Certifying the spin gap of a seven-site cluster with eight bonds in the attractive Hubbard model

The seven sites have one orbital each, and the eight bonds are 1–2–…–7, 1–6 and 2–7. The Hamiltonian is H = −t Σ hᵢⱼ + U Σ nᵢ↑nᵢ↓, where hᵢⱼ = Σσ (c†ᵢσ cⱼσ + h.c.) hops along a bond. Here t = 1 and U = −2, so energies are in units of t.

For seven electrons in this finite lattice model, E(S) is the lowest energy with total spin S. Which spin lies lowest, and by how much?

Bounds are rounded outwards (lower ones down, upper ones up, after a tiny safety margin that can shift even round values). Gaps and percentages come from the rounded numbers.

The one-electron levels are ±2.3583, ±1.1994, ±1 and 0, so seven free electrons leave an open shell, with one in the orbital at 0. That level is spanned by |1⟩ − |7⟩.

S | multiplets | free electrons | E(S) ≤ (numerical eigenvector)
1/2 | 784 | −9.12 | −12.796
3/2 | 392 | −7.12 | −10.250
5/2 | 48 | −4.72 | −6.485
7/2 | 1 | 0.00 | 0.001

The trial states suggest Δ = E(3/2) − E(1/2) ≈ 2.546, but a positive lower bound on Δ needs a lower bound on E(3/2) above −12.796. We minimize ⟨H⟩ over moments for which ⟨A†B⟩ is a positive semidefinite matrix, and verify the dual solution in interval arithmetic. The sector enters as ⟨A†Z⟩ = 0 for Z = Σnᵢ − 7 and the total Sᶻ − S and S⁺, which annihilate a multiplet's top state. Moments are averaged over particle–hole conjugation and the four permutations of the sites that preserve H. Rung 0 draws A and B from 1, cᵢσ, nᵢ, nᵢ↑nᵢ↓, cᵢ↑cᵢ↓ and the spins Sᵢ, and each later rung adds a family, all together with adjoints, spin-rotated images and i ↔ j.

rung | added | moments | seconds | E(1/2) ≥ | E(3/2) ≥ | Δ ≥ | Δ ≤
0 | – | 85 and 85 | 0.09 | −15.116 | −11.116 | 1.680 | 4.866
1 | nᵢ↓cᵢ↑ on the 7 sites | 112 and 112 | 0.08 | −13.177 | −10.733 | 2.063 | 2.927
2 | c†ⱼ↓cᵢ↑cᵢ↓ on the 8 bonds | 199 and 199 | 0.2 | −13.090 | −10.640 | 2.156 | 2.840
3 | nᵢcⱼ↑ on the 8 bonds | 323 and 323 | 0.3 | −12.904 | −10.449 | 2.347 | 2.654
4 | c†ᵢσ cⱼσ′ and cᵢσ cⱼσ′ on the 8 bonds | 433 and 433 | 0.5 | −12.899 | −10.443 | 2.353 | 2.649
5 | c†ₖ↓cᵢ↑cᵢ↓ on the 9 pairs i, k two bonds apart | 601 and 601 | 0.8 | −12.862 | −10.395 | 2.401 | 2.612
6 | nᵢcₖ↑ on the 9 pairs i, k two bonds apart | 742 and 742 | 1 | −12.848 | −10.354 | 2.442 | 2.598
7 | Sᶻᵢcⱼ↑ + S⁻ᵢcⱼ↓ on the 8 bonds | 991 and 991 | 1.9 | −12.823 | −10.341 | 2.455 | 2.573
8 | the spin-½ parts of c†cc, one factor per site, on the 11 connected triples | 1914 and 1914 | 14 | −12.803 | −10.278 | 2.518 | 2.553

Rung 0 is the first to prove Δ > 0, and the last bracket is 1.4% as wide as the expected gap. For the other spins, rung 0 without the condition on S⁺ gives E(S) ≥ −6.717 for all S ≥ 5/2. So the ground state is a doublet, and these bounds put every other spin at least 2.518 higher. Here the sectors are small enough for verified Cholesky factorizations of H − E. With the numerical eigenvectors they give −12.7966 ≤ E(1/2) ≤ −12.7965 and −10.2505 ≤ E(3/2) ≤ −10.2504, so 2.5460 ≤ Δ ≤ 2.5462. The differences of each rung's two lower bounds, 2.444, 2.450, 2.455, 2.456, 2.467, 2.494, 2.482 and 2.525 from rung 1 on, are only estimates. At rung 8, a rotation-invariant mixture with only ⟨S²⟩ ≥ 15/4 has 864 moments and gives E(3/2) ≥ −11.572, a loss of 1.294. Keeping Sᶻ = 3/2 but dropping the condition on S⁺ gives −10.278, with no loss at these digits.

Some uncertified moments at rung 8, beside the symmetry-averaged trial states', are:

moment | S = 1/2, optimum | S = 1/2, trial | S = 3/2, optimum | S = 3/2, trial
⟨Sᶻ₁⟩ | 0.207 | 0.209 | 0.272 | 0.274
⟨Sᶻ₂⟩ | 0.027 | 0.027 | 0.179 | 0.164
⟨Sᶻ₃⟩ | 0.008 | 0.006 | 0.200 | 0.201
⟨Sᶻ₄⟩ | 0.017 | 0.015 | 0.198 | 0.222
⟨h₁₂⟩ | 0.913 | 0.914 | 0.868 | 0.869
⟨h₂₃⟩ | 1.224 | 1.227 | 0.773 | 0.861
⟨h₃₄⟩ | 1.281 | 1.285 | 0.871 | 0.780
electrons per orbital at −1.1994 | 1.934 | 1.938 | 1.573 | 1.498
electrons per orbital at −1.0000 | 1.938 | 1.943 | 1.409 | 1.488
electrons per orbital at 0.0000 | 1.000 | 1.000 | 1.000 | 1.000
electrons per orbital at 1.0000 | 0.062 | 0.057 | 0.591 | 0.512
electrons per orbital at 1.1994 | 0.066 | 0.062 | 0.427 | 0.502

For other values of U the first rungs give these lower bounds on Δ.

U | E(1/2) ≤ | E(3/2) ≤ | difference | rung 1 | rung 2 | rung 3 | rung 4 | rung 5 | rung 6 | rung 7 | rung 8
−8 | −27.972 | −21.469 | 6.503 | 5.506 | 5.704 | 6.172 | 6.181 | 6.243 | 6.298 | 6.318 | 6.412
1 | −7.596 | −5.863 | 1.733 | 1.545 | 1.582 | 1.625 | 1.627 | 1.674 | 1.702 | 1.713 | 1.729
2 | −6.292 | −4.861 | 1.431 | 1.058 | 1.117 | 1.199 | 1.201 | 1.268 | 1.318 | 1.369 | 1.412
4 | −4.349 | −3.447 | 0.902 | 0.376 | 0.448 | 0.582 | 0.587 | 0.644 | 0.699 | 0.791 | 0.852
8 | −2.485 | −2.018 | 0.467 | −0.007 | 0.055 | 0.207 | 0.214 | 0.246 | 0.277 | 0.339 | 0.399
16 | −1.308 | −1.056 | 0.252 | 0.003 | 0.029 | 0.109 | 0.114 | 0.126 | 0.137 | 0.162 | 0.196